Weighted clusters for the spin-1 bilinear-biquadratic model on a five-coordinated tetragonal net, J = (1, 1, 1), b = −1

Spins 1 sit on an infinite five-coordinated tetragonal net. Its 3D cell has four sites (A1 to A4), and A2(0,1,1) is A2 shifted by (0,1,1) cells. Each cell's ten bonds form three symmetry classes:
class 1, J₁ = 1: A1–A2, A1–A2(0,1,1), A3–A4, A3–A4(−1,−1,0) (making chains)
class 2, J₂ = 1: A1–A2(0,0,1), A1–A2(1,1,1), A3–A4(0,−1,0), A3–A4(0,0,1) (making chains)
class 3, J₃ = 1: A1–A4(−1,0,0), A2–A3 (making dimers)
H = Σ J [Sᵢ·Sⱼ + b (Sᵢ·Sⱼ)²] counts each bond once, with b = −1 and ħ = 1. Bound the ground-state energy per site, e.

Bounds are rounded outwards (lower ones down, upper ones up), and a tiny safety margin can shift even round values. Gaps and percentages come from the printed numbers.

Let c₁, c₂, c₃ be the means of ⟨S·S⟩ over each class and q₁, q₂, q₃ those of ⟨(S·S)²⟩ over each class. Then e = c₁ + c₂ + 0.5 c₃ − q₁ − q₂ − 0.5 q₃. One bond has S·S = −2, −1, 1 at total spin 0, 1, 2, with levels −6, −2, 0. Term by term, e ≥ −(5/2) × 6 = −15.0000.

Any state bounds e from above. These repeat a unit along the given cell vectors, perhaps with commuting or disjoint gates on top, so that interval arithmetic can evaluate them on the infinite lattice.
optimized unit | repeated by | e ≤
four unentangled spins | (1,0,0) (0,1,0) (0,0,1) | −7.5 + 10⁻⁶
one 8-site cluster | (1,1,0) (1,0,1) (0,1,1) | −7.8272
one 8-site cluster joined by two 3-site and one 2-site gate | (1,1,0) (1,0,1) (0,1,1) | −7.9976

For Anderson's cluster bound, spread one cell's total couplings, 4 for c₁, 4 for c₂, 2 for c₃, −4 for q₁, −4 for q₂ and −2 for q₃, over the matching terms in a cluster, to make an operator W. Averaged over its symmetry copies, ⟨W⟩ = 4e in the ground state, so e ≥ λ/4 for its lowest eigenvalue λ. The weights can be tuned, and other terms added with weights that cancel over equivalent places, since neither changes that average. These are five of 35 clusters tried with tuned weights, each the best trade-off of bound and simplicity in its size range, except IV, picked as a weaker contrast:
I, A1 with its five neighbours: A1, A4(−1,0,0), A2, A2(0,1,1), A2(0,0,1), A2(1,1,1)
II, A1 with its five neighbours and one further site: A1, A4(−1,0,0), A2, A2(0,1,1), A2(0,0,1), A2(1,1,1), A3
III, A1 with its five neighbours and two further sites: A1, A4(−1,0,0), A2, A2(0,1,1), A2(0,0,1), A2(1,1,1), A3(−1,1,0), A3(−1,0,−1)
IV, a class-1 bond with six of its eight neighbours: A1, A2, A3, A4(−1,0,0), A1(0,0,−1), A2(0,0,1), A1(−1,−1,−1), A2(1,1,1)
V, a class-3 bond with its eight neighbours: A1, A4(−1,0,0), A2, A3(−1,0,0), A3(0,1,0), A2(0,1,1), A2(0,0,1), A3(−1,1,0), A3(−1,0,−1), A2(1,1,1)

The table has certified lower bounds on e, with the number of free weights in brackets. The gap is from a row's best bound to the best trial state's energy, relative to 4.6643, that state's depth below the infinite-temperature energy −10/3.
cluster | sites | bonds by class | equal weights | tuned weights | added pair terms | added four-site terms | gap | seconds
I | 6 | 2+2+1 | −8.7417 | none free | none free | none free | 16% | 0.1
II | 7 | 2+2+2 | −9.0196 | −8.7375 (4) | −8.7130 (10) | −8.7126 (20) | 15% | 1
III | 8 | 2+4+1 | −9.0211 | −8.7328 (2) | −8.7199 (6) | −8.7192 (12) | 15% | 1
IV | 8 | 1+4+2 | −9.3609 | none free | none free | none free | 29% | 0.1
V | 10 | 4+4+1 | −8.7187 | none free | none free | not run | 15% | 3
On II, tuned weights close 28% of the gap from −9.0196, added pair terms 2.4% and added four-site terms 0.039%. The 7 sites of II beat the 8 of IV by 0.6483.

Number the sites of I from 1 to 6. Equal weights put 2 for c₁ on 1–3, 1–4; 2 for c₂ on 1–5, 1–6; 2 for c₃ on 1–2; −2 for q₁ on 1–3, 1–4; −2 for q₂ on 1–5, 1–6; −2 for q₃ on 1–2. For total Sᶻ = 2, 3, 4, 5, 6, W's lowest levels are −34.9666, −34.9666, −34.9666, −12.0000, 0.0000, and no other sector goes below the least of them. Interval Cholesky factorization proves W ≥ −34.9667, so e ≥ −8.7417.

The best lower bound is the table's entry for II with added four-site terms, whose certificate isn't printed. So −8.7126 ≤ e ≤ −7.9976, which is 0.4976 to 1.2126 below the unentangled state's −7.5.
uncertified mean | optimum of cluster II | best trial state | difference × coefficient in e
c₁ | −1.1556 | −1.1045 | 0.0511
c₂ | −1.1670 | −0.9733 | 0.1937
c₃ | −1.1618 | −1.1385 | 0.0117
q₁ | 2.3283 | 2.2018 | 0.1265
q₂ | 2.3236 | 2.0249 | 0.2987
q₃ | 2.3145 | 2.2478 | 0.0334
The last column adds up to 0.7151, which differs from cluster II's gap of 0.7150 owing to rounding.

Retuning cluster III, without added terms, at other values of b gives these bounds, beside some of its uncertified means:
b | e ≥ | q₁ | q₂ | q₃
−1.75 | −13.1405 | 2.39 | 2.34 | 2.36
−1.5 | −11.6662 | 2.38 | 2.33 | 2.36
−1.25 | −10.1965 | 2.37 | 2.32 | 2.35
−0.75 | −7.2771 | 2.34 | 2.30 | 2.32
−0.5 | −5.8328 | 2.31 | 2.29 | 2.30
0 | −3.0001 | 2.22 | 2.22 | 2.22
Used as a trial state at another b, the original ground state has energy e + (q₁ + q₂ + 0.5 q₃)(b + 1), which can't be below that row's bound. Since e ≤ −7.9976, b = 0 gives q₁ + q₂ + 0.5 q₃ ≥ (−3.0001 + 7.9976)/1 ≥ 4.997 and b = −1.75 gives q₁ + q₂ + 0.5 q₃ ≤ (−13.1405 + 7.9976)/(−0.75) ≤ 6.858.